Seven quantum particles joined as a network of 13 bonds: bounds from springs

Seven distinguishable particles of mass 1 move in the one-dimensional continuum at zero total momentum. They are bonded along 16, 17, 23, 26, 27, 34, 35, 45, 46, 47, 56, 57, 67, and H = Σpᵢ²/2mᵢ + Σ_bonds v(r), with ħ = 1. Bound the ground-state energy E for v = √r and v = r³.

Bounds are rounded outwards (lower ones down, upper ones up), and the constants in their formulas in the safe direction. Percentages come from the printed numbers.

If the kinetic energy is at least Σap², with each p conjugate to its bond, then E is at least the sum of the lowest levels e(a) of ap² + v. The naive split divides each particle's 1/2m equally among its bonds. Any springs kr²/2 on the bonds give a split that wastes nothing: if their ground state has ⟨r²⟩ = (1/2)D on a bond, then a = kD²/2 and p = Σₗ⟨rₗ·r⟩pₗ/⟨r²⟩ (optimized Hall–Post). In the tables D, a and e are rounded down in turn, and sums count each bond of a row. For k = 1 the normal modes' z = ω² solve (z − 3)(z − 5)(z − 6)(z³ − 12z² + 42z − 42) = 0, and are 1.74, 3, 3.66, 5, 6, 6.60, so Σω = ΣD ≈ 12.22.
bonds | naive a | D | a
16, 17 | 1/4 + 1/10 = 7/20 | 1.039319 | 0.540091
23 | 1/6 + 1/6 = 1/3 | 1.041285 | 0.542137
26, 27 | 1/6 + 1/10 = 4/15 | 0.949254 | 0.450541
34, 35 | 1/6 + 1/8 = 7/24 | 0.976216 | 0.476498
45 | 1/8 + 1/8 = 1/4 | 0.894427 | 0.399999
46, 47, 56, 57 | 1/8 + 1/10 = 9/40 | 0.884185 | 0.390891
67 | 1/10 + 1/10 = 1/5 | 0.816496 | 0.333332

For v = √r, scaling gives e(a) ≥ 1.05961 a^(1/5). The best springs obey k ∝ 1/D^(3/4), solved by iteration (0.06 s) and rounded.
bond | naive e | e at k = 1 | tuned k | D | a | e
16 (×2) | 0.858 | 0.93678 | 0.8 | 1.14364 | 0.52316 | 0.93083
23 | 0.850 | 0.93749 | 0.8 | 1.14063 | 0.52041 | 0.92985
26 (×2) | 0.813 | 0.90342 | 0.88 | 1.01125 | 0.44995 | 0.90318
34 (×2) | 0.828 | 0.91360 | 0.85 | 1.05015 | 0.46869 | 0.91059
45 | 0.803 | 0.88218 | 0.93 | 0.93352 | 0.40522 | 0.88447
46 (×4) | 0.786 | 0.87812 | 0.94 | 0.91986 | 0.39768 | 0.88115
67 | 0.767 | 0.85059 | 1 | 0.84818 | 0.35970 | 0.86364
Summing over bonds gives E ≥ 10.562 (naive), 11.69034 (k = 1) and 11.69176 (tuned k). Parabolas α + 0.923 kr²/2 that touch v lie above it, so envelope theory gives Σα + (1/2)Σω ≤ 8.277 + 5.742 × √0.923, and E ≤ 13.794. A Gaussian with variances sD has ⟨H⟩ ≤ 1.4354/s + 10.682 s^(1/4), so E ≤ 11.794 at s = 0.609. Write it as exp(−ρ²/4s). Any function of this hyperradius ρ sees at most −0.95694∇² + 7.0472 √ρ in 6 dimensions, the operator that reproduces those terms, so E ≤ 11.764.
Thus 11.69176 ≤ E ≤ 11.764. Relative to the best upper bound, the three splits fall short by 10%, 0.63% and 0.61%, and the envelope misses by 17%. Tuning the springs closes 2% of the gap left at k = 1.

For v = r³, scaling gives e(a) ≥ 1.02294 a^(3/5). The best springs obey k ∝ √D, solved by iteration (0.06 s) and rounded.
bond | naive e | e at k = 1 | tuned k | D | a | e
16 (×2) | 0.5448 | 0.706854 | 1 | 1.046958 | 0.548060 | 0.713094
23 | 0.5291 | 0.708460 | 1 | 1.050715 | 0.552001 | 0.716166
26 (×2) | 0.4628 | 0.634002 | 0.96 | 0.969508 | 0.451173 | 0.634535
34 (×2) | 0.4884 | 0.655672 | 0.97 | 0.994078 | 0.479272 | 0.657959
45 | 0.4452 | 0.590317 | 0.94 | 0.921551 | 0.399150 | 0.589565
46 (×4) | 0.4179 | 0.582215 | 0.93 | 0.912897 | 0.387522 | 0.579199
67 | 0.3894 | 0.529147 | 0.9 | 0.843649 | 0.320284 | 0.516620
Summing over bonds gives E ≥ 6.0273 (naive), 8.149840 (k = 1) and 8.150323 (tuned k). Parabolas α + 1.86 kr²/2 that touch v lie below it, so envelope theory gives Σα + (1/2)Σω ≥ −1.3552 + 5.9780 × √1.86, and E ≥ 6.7977. A Gaussian with variances sD has ⟨H⟩ ≤ 1.49452/s + 19.5634 s^(3/2), so E ≤ 8.1953 at s = 0.304. Functions of its hyperradius see at most −0.996347∇² + 1.18929 ρ³ in 6 dimensions, so E ≤ 8.1783.
Thus 8.150323 ≤ E ≤ 8.1783. Relative to the best upper bound, the three splits fall short by 26%, 0.35% and 0.34%, and the envelope misses by 17%. Tuning the springs closes 2% of the gap left at k = 1.